Ground-state energy of soft matter in 3 dimensions with the flat-topped repulsion exp(−(r/0.9)⁴)

Identical classical particles lie in 3 dimensions at mean density 1, with the pair energy v(r) = exp(−(r/0.9)⁴). They may coincide. Bound e₀, the infimum of the energy per particle e over all periodic configurations, with any cell and any number of particles in it.

Bounds are rounded outwards (lower ones down, upper ones up). Unless stated otherwise, gaps come from the printed bounds, and shares of the gap are rounded so that they add up.

Poisson summation gives, for any smooth and rapidly falling radial h,
e = [ĥ(0) − h(0)]/2 + ½ Σ n (v − h)(r) + ½ Σ m ĥ(k),
where n is the mean number of partners at distance r, m ≥ 0 is the Bragg intensity at |k| > 0 (1 for each reciprocal vector of a lattice), and transforms use exp(−2πik·x). The first term is Cohn and Kumar's bound if h ≤ v and ĥ ≥ 0. Numerically v̂(0) = 2.806, and v̂ dips to −0.093 at k = 0.99, so h = v isn't allowed. The bcc crystal has its first Bragg shell at 1.122, and putting that at the dip would take (1.122/0.99)³ = 1.5 particles per site.

The best trial crystal from a wider scan, and four of its rivals, with each pair on a site costing v(0) = 1. Both v and e use the unrounded r, and e covers all shells, with the tail bounded.
crystal | per site | first three r (n) on other sites | v(r) | e, at most
bcc | 1 | 1.091 (8), 1.26 (6), 1.782 (12) | 0.115, 0.0215, 2.13×10⁻⁷ | 0.5256
fcc | 2 | 1.414 (24), 2 (12), 2.449 (48) | 0.00225, 2.6×10⁻¹¹, <10⁻¹² | 0.528
ideal hcp | 2 | 1.414 (24), 2 (12), 2.309 (4) | 0.00225, 2.6×10⁻¹¹, <10⁻¹² | 0.528
fcc | 1 | 1.122 (12), 1.587 (6), 1.944 (24) | 0.0890, 6.27×10⁻⁵, 3.5×10⁻¹⁰ | 0.535
ideal hcp | 1 | 1.122 (12), 1.587 (6), 1.833 (2) | 0.0890, 6.27×10⁻⁵, 3.4×10⁻⁸ | 0.535
Thick alternating slabs of two crystals do better: fcc with 2 per site (volume 0.81 per particle, e ≤ 0.62023) and fcc with 1 per site (volume 1.22 per particle, e ≤ 0.25610). The lever rule gives them 22/41 and 19/41 of the particles, so e₀ ≤ 0.4515.

A certificate of degree 3. With x = 0.8πr² and y = πk²/0.8, the transform takes x, x², x³ times e⁻ˣ to 1.5 − y, 3.75 − 5y + y², 13.125 − 26.25y + 10.5y² − y³ times 0.8^(−3/2) e⁻ʸ. So
h = (0.996 + 0.129x + 0.176x² − 0.0503x³) e⁻ˣ has
ĥ = 0.8^(−3/2) (1.1893125 + 0.311375y − 0.35215y² + 0.0503y³) e⁻ʸ.
Interval arithmetic proves h ≤ v and ĥ ≥ 0. It's nearly tight at r = 0 (v = 1.000, h = 0.9960), r = 1.29 (v = 0.01469, h = 0.01426) and k = 1.04 (ĥ = 0.00026). With ĥ(0) = 1.6621 it gives e₀ ≥ 0.33.

Higher degrees, verified in the same way, with the best of five widths. Gaps are relative to the upper bound. The shells (uncertified) are the first with a weight over 0.001 in the relaxed optimum, the cheapest n, m ≥ 0 that obey Poisson's formula to that degree. No configuration need have them.
degree | x/πr² | r (n) | k (m) | lower bound | gap | seconds (for that width)
3 | 0.8 | 0 (0.38), 1.288 (20.1) | 1.041 (14.6) | 0.340 | 25% | 0.03
7 | 0.8 | 0 (0.41), 1.281 (19), 2.148 (47.1) | 1.021 (13.5), 1.712 (33.5) | 0.3595 | 20% | 0.04
15 | 0.8 | 0 (0.41), 1.28 (18.9), 2.098 (35.5) | 1.019 (13.4), 1.671 (25.2) | 0.3617 | 20% | 0.07
27 | 0.8 | 0 (0.41), 1.28 (18.9), 2.097 (35) | 1.019 (13.4), 1.67 (24.9) | 0.3618 | 20% | 0.1
41 | 1.5 | 0 (0.41), 1.28 (18.9), 2.096 (35) | 1.019 (13.4), 1.67 (24.9) | 0.3618 | 20% | 0.2
So 0.3618 ≤ e₀ ≤ 0.4515.

The gap, from unrounded values, shell by shell in the best trial state (within a slab, m is multiplied by its density):
crystal, per site | shell | n or m | share of gap
fcc, 2 | r = 0 | 1 | under 0.1%
fcc, 2 | r = 1.318 | 24 | 4.3%
fcc, 2 | k = 0.929 | 9.88 | 19.5%
fcc, 2 | k = 1.073 | 7.41 | 2.4%
fcc, 1 | r = 1.199 | 12 | 13.5%
fcc, 1 | r = 1.696 | 6 | 6.1%
fcc, 1 | k = 1.021 | 6.56 | under 0.1%
fcc, 1 | k = 1.179 | 4.92 | 5.9%
The density difference between the slabs, which is intensity near k = 0, supplies 40.7%. Farther shells supply 7.6%.

The last h also proves e₀ ≥ 0.8618ρ − 0.5 at every density ρ. If no two particles are closer than r₀, h ≤ v is only needed beyond it, and degree 41 gives e ≥ 0.3981 for r₀ = 0.3, e ≥ 0.4489 for r₀ = 0.5 and e ≥ 0.4882 for r₀ = 0.7. So no configuration that keeps all particles 0.7 apart can reach e₀.